A ground-state bootstrap for a spin-½ chain with XZX and XX terms

Each site n ∈ ℤ has a spin ½, with Pauli matrices Xₙ, Yₙ, Zₙ, and

H = Σₙ [XₙZₙ₊₁Xₙ₊₂ − 1.5 XₙXₙ₊₁].

Without a trial state, bound ⟨XₙZₙ₊₁Xₙ₊₂⟩ and the energy per site, e, in every translation-invariant ground state.

Bounds are rounded outwards (lower ones down, upper ones up). Widths and percentages come from the printed bounds.

A ground state is stationary and no local operator A can lower its energy, so ⟨[H, A]⟩ = 0 and ⟨A†[H, A]⟩ ≥ 0. Here

[H, Xₙ] = 2i(Xₙ₋₁YₙXₙ₊₁),
[H, Yₙ] = 2i(−1.5Xₙ₋₁Zₙ − 1.5ZₙXₙ₊₁ + Xₙ₋₂Zₙ₋₁Zₙ − Xₙ₋₁XₙXₙ₊₁ + ZₙZₙ₊₁Xₙ₊₂),
[H, Zₙ] = 2i(1.5Xₙ₋₁Yₙ + 1.5YₙXₙ₊₁ − Xₙ₋₂Zₙ₋₁Yₙ − YₙZₙ₊₁Xₙ₊₂).

A semidefinite program over locally translation-invariant density matrices on four spins gives only ⟨XₙZₙ₊₁Xₙ₊₂⟩ ≥ −1. Each line adds one equation, or the real part of one inequality, rescaled and with its strings translated to the origin. It was picked for its gain and brevity, from up to 12 violated ones tried at that step. Its value at the previous optimum and the program's new bound follow. Any last steps that gained almost nothing are left out.
- A = X₁Y₂: ⟨3Z₁ + 2X₁X₂ + 3X₁Z₂X₃ − 2X₁Z₂Z₃X₄⟩ = 0 (was −3.00), and now ⟨XₙZₙ₊₁Xₙ₊₂⟩ ≥ −0.803.

Starting afresh from ⟨XₙZₙ₊₁Xₙ₊₂⟩ ≤ 1:
- A = 2Y₁ + iX₂ + iZ₁X₂: ⟨3Z₁ − 13X₁X₂ + 6X₁X₃ + 17X₁Z₂X₃ − 4X₁Z₂X₄ − 2X₁Z₂Z₃X₄⟩ ≤ −6 (was 17.00), and now ⟨XₙZₙ₊₁Xₙ₊₂⟩ ≤ 0.170.
- A = Z₁ − 3X₁X₂: ⟨9Z₁ − 31X₁Z₂X₃ − 6X₁Z₂Z₃X₄⟩ ≥ 0 (was −10.24), and now ⟨XₙZₙ₊₁Xₙ₊₂⟩ ≤ 0.045.
- A = X₁Y₂: ⟨3Z₁ + 2X₁X₂ + 3X₁Z₂X₃ − 2X₁Z₂Z₃X₄⟩ = 0 (was 1.37), and now ⟨XₙZₙ₊₁Xₙ₊₂⟩ ≤ 0.006.
- A = X₂ − 2iY₁Z₂ − 2iZ₁Y₂: ⟨24X₁X₂ + 24X₁X₃ − 25X₁Z₂X₃ + 4Z₁X₂X₃ − 8X₁Z₂X₄ − 8X₁Z₃X₄⟩ ≥ 0 (was −25.29), and now ⟨XₙZₙ₊₁Xₙ₊₂⟩ ≤ −0.022.

Starting afresh from e ≤ 1.691:
- A = Z₂ − iX₁Y₂: ⟨6X₁X₂ − 3X₁X₃ − 4X₁Z₂X₃ + 2X₁Z₃X₄⟩ ≥ 3 (was −9.87), and now e ≤ 0.122.
- A = Y₁Z₂ + Z₁Y₂: ⟨3X₁X₂ + 3X₁X₃ − 3X₁Z₂X₃ − X₁Z₂X₄ − X₁Z₃X₄⟩ ≥ 0 (was −3.54), and now e ≤ −0.256.
- A = X₁ + iY₁ − 2Z₁X₂: ⟨3Z₁ + 13X₁X₂ − 4X₁X₃ − 5X₁Z₂X₃ + 4X₁Z₂X₄ − 2X₁Z₂Z₃X₄⟩ ≥ 6 (was −0.06), and now e ≤ −0.409.

The state may be averaged over complex conjugation and over the Pauli strings that commute with H, which settles many equations. With the remaining ones that fit the window (for single strings A within it), and the inequalities of all A on k adjacent spins, the bounds are as follows. Widths are those of e, relative to the estimate |e| ≈ 1.67192 from the trial state below.

spins | k | equations | ⟨XₙZₙ₊₁Xₙ₊₂⟩ | e | width / |e| | time
3 | 1 | 0 | −1 to 0.001 | −1.716 to 0.001 | 103% | 0.06 s
4 | 2 | 2 | −0.803 to −0.250 | −1.691 to −0.503 | 71% | 0.1 s
5 | 3 | 14 | −0.713 to −0.355 | −1.681 to −1.461 | 13% | 0.8 s
6 | 3 | 68 | −0.664 to −0.355 | −1.6762 to −1.500 | 11% | 9 s

A matrix-product state of bond dimension 16 has ⟨XₙZₙ₊₁Xₙ₊₂⟩ = −0.3559 and proves e ≤ −1.67192. On six spins:

conditions | ⟨XₙZₙ₊₁Xₙ₊₂⟩
equations only | −0.685 to 0.685
equations, k = 1 | −0.685 to 0.001
equations, k = 2 | −0.685 to −0.285
equations, k = 3 | −0.664 to −0.355
e ≤ −1.67192 only | −0.445 to −0.314
equations, k = 3, e ≤ −1.67192 | −0.387 to −0.355

The interval from commutators, of width 0.309, is 2.4 times wider than the one from the trial energy, of width 0.131. On six spins positivity alone gives e ≥ −1.6762, and commutators add nothing to these digits. Without a trial state, the best bounds are −0.664 ≤ ⟨XₙZₙ₊₁Xₙ₊₂⟩ ≤ −0.355 and −1.6762 ≤ e ≤ −1.500. They come from the first table's row for six spins. The programs' certificates are not printed.